Bound states of a waveguide junction with three leads

· ↑ · · · · ·
· A B C D · ·
· E F G · · ↑
· H I J K L M
N O P Q R · ·
· · S T · · ·
· · ↓ · · · ·

The lettered columns are 2, 3, 2, 2, 3, 3 and 3 wide, and the rows, from the top, 2, 2, 3, 3 and 2 high. Each arrow continues its row or column to infinity. With hard walls, bound the eigenvalues λₙ of −∇² below the continuum.

Bounds are rounded outwards (lower ones down, upper ones up). Gaps and binding energies come from the printed numbers.

The leads are 2 and 3 wide, so the continuum's edge is π²/9 = 1.096623. Hersch's method gives each shared border its own number p, and adds p∫ψ² over that border to the energy on one side and −p∫ψ² on the other, which changes nothing in total. Each piece then separates into intervals with these Robin coefficients at their ends (∞ at walls), and λ₁ is at least the lowest piece's level. The table gives each interval's two coefficients and its ground state, with rounded constants and coordinates measured within the piece, and adds up the exact levels, each rounded down.

piece | x ends: ground state | y ends: ground state | level ≥
A | (∞, −0.01): sin(0.517x) | (−0.38, 0.94): sinh(0.238(2−y) + 0.26) | 0.267 − 0.057 = 0.210
B | (0.01, 0.32): cos(0.370x − 0.027) | (−0.45, ∞): sin(0.271(2−y)) | 0.136 + 0.073 = 0.209
C | (−0.32, 1.5): sin(0.247(2−x) + 0.16) | (−0.39, ∞): sin(0.397(2−y)) | 0.061 + 0.157 = 0.218
D | (−1.5, ∞): sinh(1.50(3−x)) | (∞, ∞): sin(πy/2) | −2.249 + 2.467 = 0.218
E | (∞, −0.16): sin(0.395x) | (−0.14, 0.38): sin(0.240(2−y) + 0.56) | 0.156 + 0.057 = 0.213
F | (0.16, 0.21): cos(0.417x − 0.37) | (−0.19, 0.45): sin(0.195(2−y) + 0.41) | 0.173 + 0.037 = 0.210
G | (−0.21, ∞): sin(0.623(2−x)) | (−0.41, 0.39): cosh(0.415(2−y) + 1.7) | 0.387 − 0.173 = 0.214
H | (∞, −0.16): sin(0.395x) | (0.05, 0.14): cos(0.242y − 0.20) | 0.156 + 0.058 = 0.214
I | (0.16, 0.1): cos(0.352x − 0.43) | (0.1, 0.19): cos(0.298y − 0.32) | 0.123 + 0.088 = 0.211
J | (−0.1, 0.39): cos(0.297x + 0.32) | (0.07, 0.41): cos(0.352y − 0.20) | 0.088 + 0.124 = 0.212
K | (−0.39, 0.94): sinh(0.348(3−x) + 0.39) | (0.1, ∞): sin(0.580(3−y)) | −0.122 + 0.336 = 0.214
L | (−0.94, 0.69): cosh(0.941(3−x) + 0.94) | (∞, ∞): sin(πy/3) | −0.886 + 1.096 = 0.210
M | (−0.69, ∞): sinh(0.665(3−x)) | (∞, 0.94): sin(0.810y) | −0.443 + 0.656 = 0.213
N | (∞, −0.98): sinh(0.934x) | (∞, ∞): sin(πy/3) | −0.874 + 1.096 = 0.222
O | (0.98, −0.28): sinh(0.156x + 0.16) | (∞, −0.05): sin(0.490y) | −0.025 + 0.239 = 0.214
P | (0.28, 0.02): cos(0.359x − 0.66) | (0.72, −0.1): sin(0.285y + 0.38) | 0.128 + 0.081 = 0.209
Q | (−0.02, 0.32): cos(0.345x + 0.058) | (0.7, −0.07): sin(0.311y + 0.42) | 0.119 + 0.096 = 0.215
R | (−0.32, ∞): sin(0.115(3−x)) | (∞, −0.1): sin(0.451y) | 0.013 + 0.203 = 0.216
S | (∞, 0.07): sin(0.828x) | (1.5, −0.72): sinh(0.686y + 0.49) | 0.684 − 0.472 = 0.212
T | (−0.07, ∞): sin(0.738(2−x)) | (∞, −0.7): sinh(0.570y) | 0.544 − 0.326 = 0.218

The leads at A and M, with p = −0.94, have π²/9 − 0.94² ≥ 0.213 and the lead at S, with p = −1.5, has π²/4 − 1.5² ≥ 0.217. So λ₁ ≥ 0.209.

Cutting off a lead 1.5 widths down with a Robin wall of coefficient κ leaves a tail that costs at least its threshold minus κ². So λₙ is at least the smaller of that and the cut region's n-th level, which finite elements bound by Lehmann–Goerisch. The same functions, with tails that decay at the rate κ, give upper bounds. Binding is the edge minus the upper bound.

n | widest lead's κ | lower | upper | binding/edge | gap/binding
1 | 0.9317 | 0.228260 | 0.228262 | 79.2% | 0.00023%
2 | 0.8001 | 0.456212 | 0.456216 | 58.4% | 0.00062%
3 | 0.7022 | 0.603415 | 0.603421 | 45.0% | 0.0012%
4 | 0.524 | 0.821956 | 0.821984 | 25.0% | 0.010%
5 | 0.4381 | 0.904601 | 0.904616 | 17.5% | 0.0078%
6 | 0.2692 | 1.02409 | 1.02411 | 6.61% | 0.028%
7 | 0.181 | 1.06381 | 1.06384 | 2.99% | 0.092%

Neumann cuts at the arrows' tails (Robin ones in narrower leads) leave level 8 at or above 1.140, so exactly seven levels lie below the edge. The maps give the trial probabilities in percent (uncertified), with the sign of ψ, or ± where both signs matter.

n = 1, with under 1% in the leads:
 ·  1  1 <1 <1  ·  ·
 ·  4  7  2  ·  ·  ·
 · 12 23 15  4 <1 <1
<1  5 12 10  3  ·  ·
 ·  ·  1 <1  ·  ·  ·

n = 2, with under 1% in the leads:
  ·  +6  +6  +1  <1   ·   ·
  · +14 +15  +3   ·   ·   ·
  ·  +6  ±5  ±5  −6  <1  <1
 <1  −1  −7 −15  −8   ·   ·
  ·   ·  −1  −1   ·   ·   ·

n = 3, with under 1% in the leads:
  ·  −1  −2  −1  <1   ·   ·
  ·  −1  −4  −3   ·   ·   ·
  · +14  ±4  −9 −16  −1  <1
 <1 +21 +11  ±3  −9   ·   ·
  ·   ·  <1  <1   ·   ·   ·

n = 4, with 3% in the leads:
  · +13  +5  +1  <1   ·   ·
  ·  +7  ±3  ±1   ·   ·   ·
  ·  −4 −10  −9  −3  <1  <1
 <1  ±1 +13 +16  +1   ·   ·
  ·   ·  +5  +5   ·   ·   ·

n = 5, with 2% in the leads (rounding makes the sum 101%):
  ·  +5  ±1  −2  <1   ·   ·
  ·  +8  −4  −6   ·   ·   ·
  · +12  −6  −7 +18  +5  +1
 +1  +6  −3  ±2 +10   ·   ·
  ·   ·  −1  −1   ·   ·   ·

n = 6, with 26% in the leads:
  ·  <1  +1  +1  <1   ·   ·
  ·  −2  +2  +2   ·   ·   ·
  ·  −2  <1  ±1  ±1 +17 +40
 <1  +2  +1  ±1  −1   ·   ·
  ·   ·  <1  <1   ·   ·   ·

n = 7, with 7% in the leads:
  ·  <1  +6  +6  <1   ·   ·
  ·  −6  ±5  +7   ·   ·   ·
  ·  ±9  −5  ±1  +4  ±1  −6
 +4 +27  ±2  −3  ±1   ·   ·
  ·   ·  <1  <1   ·   ·   ·